The order of the levels of the cosh potential

In the continuum in three dimensions, H = −∇² + V(r) (ħ = 1, mass ½), with V(r) = 0.5 cosh(r). A level's label starts with its number of radial nodes plus one. In what order do the lowest levels come, and how short a proof does each step have?

Bounds are rounded outwards (lower ones down, upper ones up), and each staircase's heights away from the curve that it bounds, sometimes with an extra margin. Gaps between levels come from the printed numbers.

At a fixed energy ε, the reduced radial function obeys w″ = Qw, with Q = ℓ(ℓ + 1)/r² + (V − ε). By Sturm's theorem its zeros count the sector's levels below ε, and raising Q can only remove zeros. So a staircase above Q can prove that one level is below ε, and a staircase below Q that the next is above. The table lists consecutive levels from a validated integration, with the running number of states, not counting spin. It then gives the uncertified kinetic energy, the gap to the next level, between the middles of their intervals and relative to the lower one's kinetic energy, a separating ε, and the fewest steps found for the two staircases, with at most 60 each and round radii.

level | E between | states | ⟨T⟩ | gap | ε | steps
1s | 2.266 and 2.267 | 1 | 1.00 | 133% | 2.9 | 4 + 3
1p | 3.591 and 3.592 | 4 | 1.80 | 79% | 4.3 | 8 + 3
1d | 5.020 and 5.021 | 9 | 2.69 | 6.7% | 5.11 | 55 + 45
2s | 5.199 and 5.200 | 10 | 2.85 | 47% | 5.9 | 6 + 5
1f | 6.544 and 6.545 | 17 | 3.65 | 7.7% | – | none found
2p | 6.826 and 6.827 | 20 | 3.90 | 34% | 7.5 | 15 + 5
1g | 8.155 and 8.156 | 29 | 4.70 | 8.1% | 8.3 | 40 + 40
2d | 8.534 and 8.535 | 34 | 5.03 | 3.2% | – | none found
3s | 8.695 and 8.696 | 35 | 5.17 | – | – | –

Three of these pairs of staircases are written out below. On a step of height ±k², let a be k times its length. Then y = w′/w becomes k(y + k tanh a)/(k + y tanh a) for +k², and k(y − k tan a)/(k + y tan a) for −k². w starts at zero, and the last step adds a zero if it's entered with y < −k. A wall is an infinitely high step, which starts w at zero or ends the count. Each row gives the radius where a step ends, its height (proved in interval arithmetic), a, the new y and the zeros so far. The proof itself uses unrounded a and y.

For 1p < 4.3, Q = 2/r² − 4.3 + 0.5 cosh(r), and a staircase above Q must give at least one zero:
r | height | a | y | zeros
0.43 | wall | – | ∞ | 0
0.79 | 7.07 | 0.9572 | 3.578 | 0
1.15 | −0.43 | 0.2361 | 1.479 | 0
2 | −1.91 | 1.175 | −0.5130 | 0
2.4 | −1.17 | 0.4327 | −1.297 | 0
2.85 | 0.29 | 0.2423 | −2.732 | 0
3.7 | 5.97 | 2.077 | 4.360 | 1
∞ | wall | – | – | 1

For 1d > 4.3, Q = 6/r² − 4.3 + 0.5 cosh(r), and a staircase below Q must give no zeros:
r | height | a | y | zeros
1.1 | 1.492 | 1.344 | 1.400 | 0
2.95 | −0.931 | 1.785 | −1.029 | 0
∞ | 1.179 | – | k ≈ 1.086 | 0

For 2s < 5.9, Q = 0.5 cosh(r) − 5.9, and a staircase above Q must give at least two zeros:
r | height | a | y | zeros
1.15 | −5.03 | 2.579 | −3.558 | 0
2.25 | −3.5 | 2.058 | −0.005714 | 1
2.6 | −2.51 | 0.5545 | −0.9891 | 1
3 | −0.86 | 0.3709 | −2.307 | 1
3.6 | 3.26 | 1.083 | 58.30 | 2
∞ | wall | – | – | 2

For 1f > 5.9, Q = 12/r² − 5.9 + 0.5 cosh(r), and a staircase below Q must give no zeros:
r | height | a | y | zeros
1.2 | 3.33 | 2.190 | 1.871 | 0
1.6 | 0.07 | 0.1058 | 1.088 | 0
2.95 | −1.14 | 1.441 | −0.8061 | 0
3.5 | 0.26 | 0.2804 | −1.174 | 0
∞ | 3.36 | – | k ≈ 1.833 | 0

For 2p < 7.5, Q = 2/r² − 7.5 + 0.5 cosh(r), and a staircase above Q must give at least two zeros:
r | height | a | y | zeros
0.21 | wall | – | ∞ | 0
0.39 | 38.37 | 1.115 | 7.687 | 0
0.55 | 6.19 | 0.3981 | 3.978 | 0
0.71 | −0.31 | 0.08908 | 2.398 | 0
0.88 | −2.9 | 0.2895 | 1.332 | 0
1.1 | −4.21 | 0.4514 | 0.2566 | 0
2.05 | −5.01 | 2.126 | 4.737 | 1
2.5 | −4.11 | 0.9123 | 0.5265 | 1
2.7 | −3.48 | 0.3731 | −0.1834 | 1
2.9 | −2.7 | 0.3286 | −0.7732 | 1
3.1 | −1.73 | 0.2631 | −1.339 | 1
3.3 | −0.52 | 0.1442 | −1.978 | 1
3.6 | 1.82 | 0.4047 | −3.339 | 1
4.2 | 9.29 | 1.829 | 10.99 | 2
∞ | wall | – | – | 2

For 1g > 7.5, Q = 20/r² − 7.5 + 0.5 cosh(r), and a staircase below Q must give no zeros:
r | height | a | y | zeros
1.45 | 3.13 | 2.565 | 1.790 | 0
1.85 | −0.03 | 0.06928 | 1.036 | 0
3.1 | −1.26 | 1.403 | −0.8676 | 0
3.6 | 0.14 | 0.1871 | −1.398 | 0
∞ | 3.19 | – | k ≈ 1.786 | 0